Delsarte–Yudin and Cohn–Woo three-point bounds for 17 particles on the sphere S³ with the Riesz repulsion 1/r⁴

N = 17 classical particles lie on the unit sphere in ℝ⁴, and r is the chord between two. The energy E sums 1/r⁴ over all 136 pairs, and E₀ is its minimum.

Bounds are rounded outwards (lower ones down, upper ones up). The percentages that pairs and triples leave or close come from the printed bounds, and shares of the slack are rounded so that they add up.

With t = x·y = 1 − r²/2, a pair has f(t) = 1/(2 − 2t)². The zonal polynomials of S³ are P₁ = t, P₂ = (4t² − 1)/3, P₃ = 2t³ − t, P₄ = (16t⁴ − 12t² + 1)/5, P₅ = (16t⁵ − 16t³ + 3t)/3, … By the addition theorem, each structure factor S_k = 1 + (2/17) Σ_pairs P_k(t) is a sum of squares. For h = Σ c_k P_k,
E = 144.5 c₀ − 8.5 h(1) + Σ_pairs (f − h) + 8.5 Σ_(k≥1) c_k S_k,
so E₀ ≥ 144.5 c₀ − 8.5 h(1) if h ≤ f and c₁, c₂, … ≥ 0.

Where should h touch f? The uniform moments are ⟨t^j⟩ = 0, 1/4, 0, 1/8, 0, … If S₁ to S_m vanished, a particle's 16 partners would have Σ t^j = 17⟨t^j⟩ − 1 = −1, 13/4, −1, 9/8, −1, … up to j = m. Rule m, the Gauss or Radau quadrature for these sums, puts w partners at each root t of a polynomial. As f's derivatives are nonnegative, its Hermite interpolant there is an h ≤ f. Each has c_k ≥ 0, and proves E₀ ≥ 8.5 Σ w f. The last column is the rule's own 1 + Σ w P_(m+1)(t), which no real configuration can make negative. All entries are calculated from the unrounded t and w.
m | polynomial | t (w) | f(t) | lower bound | S_(m+1)
1 | 16t + 1 | −1/16 (16) | 0.2215 | 30.1 | −4.3
2 | (t + 1)(20t − 3) | −1 (2.96), 3/20 (13.04) | 0.06250, 0.3460 | 39.9 | −3.8
3 | 16t² + 4t − 3 | −0.576 (6.89), 0.326 (9.11) | 0.1007, 0.5498 | 48.47 | −0.85
4 | (t + 1)(18t² + 2t − 3) | −1 (0.65), −0.468 (7.06), 0.356 (8.29) | 0.06250, 0.1161, 0.6036 | 49.83 | 1.3
At m = 5, 6t³ + 12t² + t − 2 has a root outside (−1, 1). Rule 4 has S₆ = 3.8, S₇ = −0.58, S₈ = 0.39, S₉ = 0.71, S₁₀ = 1.7. Imposing S_k ≥ 0 up to k = 18 gives 49.92.

For an explicit h of degree 4, round the nodes to −1, −0.45, −0.45, 0.35, 0.35 (doubled where h is tangent). Calculated unrounded and shown to 4 decimals, f's divided differences are
order 0: 0.0625, 0.1189, 0.1189, 0.5917, 0.5917
order 1: 0.1026, 0.164, 0.591, 1.8207
order 2: 0.1117, 0.5338, 1.5371
order 3: 0.3126, 1.2541
order 4: 0.6974
h = 0.0625 + 0.1026(t + 1) + 0.1117(t + 1)(t + 0.45) + 0.3126(t + 1)(t + 0.45)² + 0.6974(t + 1)(t + 0.45)²(t − 0.35)
= 0.2292 + 0.4813t + 1.0108t² + 1.3936t³ + 0.6974t⁴
= 0.5691 + 1.1781 P₁ + 1.1504 P₂ + 0.6968 P₃ + 0.2179 P₄.
Here f − h = (t + 1)(t + 0.45)²(t − 0.35)² f⁽⁵⁾(ξ)/120 ≥ 0, h(1) = 3.812 and E₀ ≥ 49.8.

Could real particles follow rule 4? Call its shells A, B, C. The polynomials ℓ_a = Σ ℓ_ak P_k that are 1 on shell a and 0 on the others are 0.1154 + 0.1538 P₁ + 1.0385 P₂, 0.2426 − 1.4668 P₁ − 1.7095 P₂, 0.642 + 1.313 P₁ + 0.671 P₂. Sums of their products would be uniform averages, so a pair in shell c, at t, would carry 17 Σ ℓ_ak ℓ_bk P_k(t)/n_k − ℓ_a(1)δ_bc − ℓ_b(1)δ_ac triangles with the other sides a and b, where n_k = 1, 4, 9 counts harmonics. The table uses the unrounded t and ℓ, and takes each triangle on one of its sides.
ab on c | Gram determinant | count
AA on A | −4 | −0.453
AB on A | −2.154 | 1.015
AC on A | −0.414 | −0.909
BB on A | −0.874 | −2.623
BC on A | −0.012 | 8.666
CC on A | −0.508 | 0.53
BB on B | 0.14 | 2.362
BC on B | 0.592 | 3.94
CC on B | 0.408 | 3.545
CC on C | 0.709 | 4.227
The count is negative for AA on A, AC on A and BB on A. The count is positive, although a negative determinant forbids the triangle, for AB on A, BC on A and CC on A.

For three distinct particles x, y, z let u = x·y, v = x·z, p = y·z − uv and q = (1 − u²)(1 − v²). The zonal polynomials of the azimuths about x become Q₀ = 1, Q₁ = p, Q₂ = (3p² − q)/2, Q₃ = (5p³ − 3pq)/2, Q₄ = (35p⁴ − 30p²q + 3q²)/8, Q₅ = (63p⁵ − 70p³q + 15pq²)/8, … Averaged over triples, M_k[i, j] = 15⟨u^i v^j Q_k⟩ + ⟨u^(i+j) (1 − u²)^k⟩ is positive semidefinite, by the same addition theorem, and the Gram determinant requires q ≥ p². A semidefinite program adds this up to total degree D, and interval arithmetic verifies its bound.
D | moments | nearest shells t (w) with w > 0.06, uncertified | lower bound | seconds
8 | 40 | −1 (0.4), −0.75 (1.1), −0.42 (6.3), 0.19 (0.3), 0.37 (7.8) | 50.096 | 0.2
10 | 66 | …, −0.78 (0.8), −0.52 (4), −0.28 (2.9), 0.36 (6.8), 0.43 (1.1) | 50.345 | 0.5
12 | 101 | …, −0.54 (2.9), −0.36 (3.5), 0.01 (0.7), 0.37 (7.3), 0.46 (0.3) | 50.421 | 1.0
14 | 146 | …, −0.65 (2), −0.4 (4.8), −0.15 (0.5), 0.19 (0.9), 0.38 (7.1) | 50.460 | 6.0
16 | 203 | …, −0.49 (3.3), −0.33 (2.5), 0.03 (0.9), 0.31 (1.9), 0.39 (5.6) | 50.525 | 23

The best of 1000 numerical descents has, numerically, 5 kinds of site (6 + 3 + 3 + 3 + 2), with t from −0.993 to 0.474. Its verified energy gives 50.525 ≤ E₀ ≤ 51.041. Pairs alone leave 2.2% of the upper bound. Triples close 15.7% of that at D = 8, 37.9% at D = 10, 44.7% at D = 12, 48.2% at D = 14 and 54.0% at D = 16, leaving 1.0%.

At D = 10 the gain over pairs (uncertified) falls to 87% without M₀, 14% without M₁, 50% without M₂ and 23% without M₃. It stays above 95% without any one of q ≥ p², M₄ and M₅. At D = 16, S₁ to S₈ are 0.00013, 0.0022, 0.00054, 0.081, 1.5, 2.8, 0.37, 0.39 in the relaxed optimum and 4.4×10⁻⁵, 0.0067, 0.016, 0.073, 1.7, 2.5, 0.36, 0.57 in the trial. On the trial, the certificate's slack comes from penalized triangles (39%), M₃ (21%), M₂ (14%), M₄ (9%), M₀ (8%) and smaller terms (9%). No pair's slack can exceed the gap, so interval bounds on it show that a ground state has every r ≥ 0.58.